A one-dimensional cluster A₃B₂ with contact forces

The real line holds three bosons A of mass 3 and two bosons B of mass 1. H = Σpᵢ²/2mᵢ + Σgᵢⱼδ(xᵢ − xⱼ) over ten pairs (ħ = 1), where g(AA) = −4, g(AB) = −2 and g(BB) = −3. Is A₃B₂ stable, and where is the bottom E of its spectrum?

Decimal bounds, including those on the margin of stability, are rounded outwards (lower ones down, upper ones up). Percentages come from the printed bounds.

A pair of reduced mass μ has the cusp exp(−κ|x|), with κ = −μg: κ(AA) = 4 × 3/2 = 6, κ(AB) = 2 × 3/4 = 3/2 and κ(BB) = 3 × 1/2 = 3/2. So A₂ is bound at −½ × 6 × 4 = −12, AB is bound at −½ × 3/2 × 2 = −3/2 and B₂ is bound at −½ × 3/2 × 3 = −9/4.

Hall–Post: the internal kinetic energy is the sum of the pairs' relative ones with weights (mᵢ + mⱼ)/11, and each weight divides that pair's energy. That gives E ≥ −3 × 12/(6/11) − 6 × (3/2)/(4/11) − (9/4)/(2/11) = −825/8 = −103.1250.

Barta: E is at least the least Hψ/ψ of any positive ψ. The product ψ of the ten cusps cancels every δ, and decays in each gap at the rate a = Σκ of the pairs spanning it. With vᵢ = −∂ᵢ ln ψ/mᵢ, the six orderings up to reflection have
ordering | a | v | Hψ/ψ = −Σ½mv² | probability
AAABB | 15, 18, 9, 6 | −5, −1, 3, 3, 6 | −75/2 − 3/2 − 27/2 − 9/2 − 18 = −75 | 40/117
AABAB | 15, 18, 18, 6 | −5, −1, 0, 4, 6 | −75/2 − 3/2 − 24 − 18 = −81 | 20/117
AABBA | 15, 18, 18, 15 | −5, −1, 0, 3, 5 | −75/2 − 3/2 − 9/2 − 75/2 = −81 | 8/117
ABAAB | 15, 18, 18, 6 | −5, −3, 0, 4, 6 | −75/2 − 9/2 − 24 − 18 = −84 | 20/117
ABABA | 15, 18, 18, 15 | −5, −3, 0, 3, 5 | −75/2 − 9/2 − 9/2 − 75/2 = −84 | 4/117
BAAAB | 6, 18, 18, 6 | −6, −4, 0, 4, 6 | −18 − 24 − 24 − 18 = −84 | 25/117
The least value, in ABAAB, ABABA and BAAAB, proves E ≥ −84. The probabilities go as 1/Πa, halved for ABABA and BAAAB with no separate mirror image, and averaging gives E ≤ −3128/39 ≤ −80.2051.

The v need not be a gradient. Squaring ∂ᵢ + mᵢvᵢ proves E ≥ −max Σ½mv² whenever the separation speeds of two neighbours, before and after their exchange, add up to at least −2g: 8 for AA, 4 for AB and 6 for BB. The optimum rounds to this, with v reversed and negated in mirror images.
ordering | v | Σ½mv²
AAABB | −5.1, −1.1, 2.9, 3.47, 6.47 | 80.3959
AABAB | −5.02, −1.02, 0.45, 3.88, 6.05 | 80.3453
AABBA | −5, −1, 0.11, 3.11, 4.94 | 80.4475
ABAAB | −4.93, −2.62, −0.09, 3.91, 5.9 | 80.23885
ABABA | −4.9, −2.89, 0, 2.89, 4.9 | 80.3821
BAAAB | −5.69, −4, 0, 4, 5.69 | 80.3761
In AAABB, for instance, AA has 2 × 4 = 8, AB has 0.57 + 3.43 = 4 with AABAB and BB has 2 × 3 = 6. Hence E ≥ −80.4475.

For an upper bound, let the rate in a gap depend freely on the two groups that it separates: a = 15 for A–A₂B₂, 6 for B–A₃B, 18.2 for A₂–AB₂, 17.9 for AB–A₂B and 9.5 for B₂–A₃.
ordering | probability, rounded to sum to 1 | v | Σ½mv² | contacts Σga
AAABB | 0.3263 | −5, −16/15, 2.9, 3.5, 6 | 75.95 | −60 − 72.8 − 19 − 18 = −169.8
AABAB | 0.1731 | −5, −16/15, 0.3, 119/30, 6 | 80.85 | −60 − 36.4 − 35.8 − 12 = −144.2
AABBA | 0.0693 | −5, −16/15, 0.3, 2.9, 5 | 80.96 | −60 − 36.4 − 53.7 − 30 = −180.1
ABAAB | 0.1760 | −5, −2.9, 0, 119/30, 6 | 83.31 | −30 − 35.8 − 71.6 − 12 = −149.4
ABABA | 0.0352 | −5, −2.9, 0, 2.9, 5 | 83.41 | −30 − 35.8 − 35.8 − 30 = −131.6
BAAAB | 0.2201 | −6, −119/30, 0, 119/30, 6 | 83.20 | −12 − 71.6 − 71.6 − 12 = −167.2
The unrounded entries give E ≤ −80.2731, and sums of 3, 8 and 24 such functions, with identical particles told apart and then symmetrized, give −80.2861, −80.3100 and −80.3157 (3.0 s).

Against E ≤ −80.3157, relative gaps are 28% for Hall–Post, 4.6% for Barta and 0.052% for the unrounded v, whose bound is −80.3574 (20 ms). Uncertified, the optimum's multipliers (and the trial state) give probability 0.307 (0.317) to AAABB, 0.234 (0.228) to BAAAB and 0.180 (0.177) to ABAAB, the trial state's three likeliest orderings, while ⟨δ⟩ is 8.51 (8.50) for AA, 4.07 (4.08) for AB and 3.25 (3.22) for BB.

The same bound on the fragments gives thresholds of at least −60.0169 for B + A₃B, −201/4 for B₂ + A₃, at least −29.1855 for A + A₂B₂, at least −19.0840 for A₂ + AB₂ and at least −19.0061 for AB + A₂B. So A₃B₂ is stable, by at least 20.2988, or about 25% of |E|.